Ground-state phase diagram of the lattice gas on the triangular lattice

The infinite triangular lattice consists of the integer points (x, y), with metric R² = x² + xy + y². Each site has an occupation n = 0 or 1, and H = Σ V nᵢnⱼ + Σ Y nᵢnⱼnₖnₗ − Σ μ nᵢ, counting each pair once, with couplings labelled by symmetry class. Y acts on every image of the rhombus (0,0), (1,0), (0,1), (1,1) (3 per site).

class | R² | example | pairs per site
1 | 1 | (0,0) to (1,0) | 3

Bound the ground-state energy per site, E₀, for all real V₁, Y and μ.

With spatial averages θ = ⟨n⟩, P = ⟨nᵢnⱼ⟩ and U = ⟨nᵢnⱼnₖnₗ⟩, the energy per site is E = −μθ + 3V₁P₁ + 3YU. An inequality that holds in every state of a small cluster can be averaged over all the cluster's symmetry images. That makes it a linear constraint on these moments in any configuration, periodic or not. Below, a, b, c, … are the values on a cluster's sites, in order, and brackets give the classes of their pairs.

On the pair a (0,0), b (1,0) [in class 1], L₁ = ⟨(1−a)(1−b)⟩ = 1 − 2θ + P₁ ≥ 0.
On the rhombus a (0,0), b (1,0), c (0,1), d (1,1), add these lines, whose means follow the arrows:
  ab + ac + bd + cd → 4P₁
  −4abcd → −4U
Over 2⁴ states the least sum is 0, so L₂ = P₁ − U ≥ 0.
On the sites of L₂, add:
  2(a + b + c + d) → 8θ
  −3(ab + ac + bd + cd) → −12P₁
  4abcd → 4U
Over 2⁴ states the least sum is 0, so L₃ = 2θ − 3P₁ + U ≥ 0.
On the rhombus a (0,0), b (1,0), c (0,1), d (1,1) [ab, ac, bc, bd, cd in class 1; abcd in U], ⟨(1−b)(1−c)(1−d) + abc(1−d) + bcd(1−a) + (1−a)(1−b)(1−c)⟩ = 2 − 6θ + 6P₁ − 2U, so L₄ = 1 − 3θ + 3P₁ − U ≥ 0.

These, with the obvious U ≥ 0, enclose a polytope with 5 vertices. As E is linear, its least value at a vertex bounds E₀ from below.

vertex | k with Lₖ = 0 | θ | P₁ | U | E
I | 1, 2, 3, 4 | 1 | 1 | 1 | 3V₁ + 3Y − μ
II | 2, 3 | 0 | 0 | 0 | 0
III | 1, 4 | 2/3 | 1/3 | 0 | (3V₁ − 2μ)/3
IV | 2, 4 | 1/3 | 0 | 0 | −μ/3
V | 1, 3 | 3/4 | 1/2 | 0 | (6V₁ − 3μ)/4

Periodic structures realize these:
I: the full lattice.
II: the empty lattice.
III: vacancies only where x − y ≡ 0 mod 3 (3-site √3×√3 cell).
IV: particles only where x − y ≡ 0 mod 3 (3-site √3×√3 cell).
V: vacancies only at (0,0), with periods (2,0), (0,2) (4-site 2×2 cell).

As all 5 are realized, the bound is always exact. A realized vertex is a ground state wherever no adjacent vertex (in brackets) is lower:
I: μ ≥ 3V₁ + 3Y (II), μ ≥ 6V₁ + 9Y (III), 2μ ≥ 9V₁ + 9Y (IV), μ ≥ 6V₁ + 12Y (V).
II: 3V₁ + 3Y ≥ μ (I), μ ≤ 0 (IV), 2V₁ ≥ μ (V).
III: 6V₁ + 9Y ≥ μ (I), μ ≥ 3V₁ (IV), 6V₁ ≥ μ (V).
IV: 9V₁ + 9Y ≥ 2μ (I), μ ≥ 0 (II), 3V₁ ≥ μ (III).
V: 6V₁ + 12Y ≥ μ (I), μ ≥ 2V₁ (II), μ ≥ 6V₁ (III).

The last table starts from the box in which each moment has its own range, and admits the Lₖ by cluster size. It counts the region's vertices and those that a structure realizes. The searches whose results were kept took 0.01 s, with candidate clusters and inequalities already listed.

inequalities | vertices | realized | relative volume
none | 8 | 2 | 30.9
up to 2 sites | 8 | 2 | 23.1
up to 4 sites | 5 | 5 | 1.00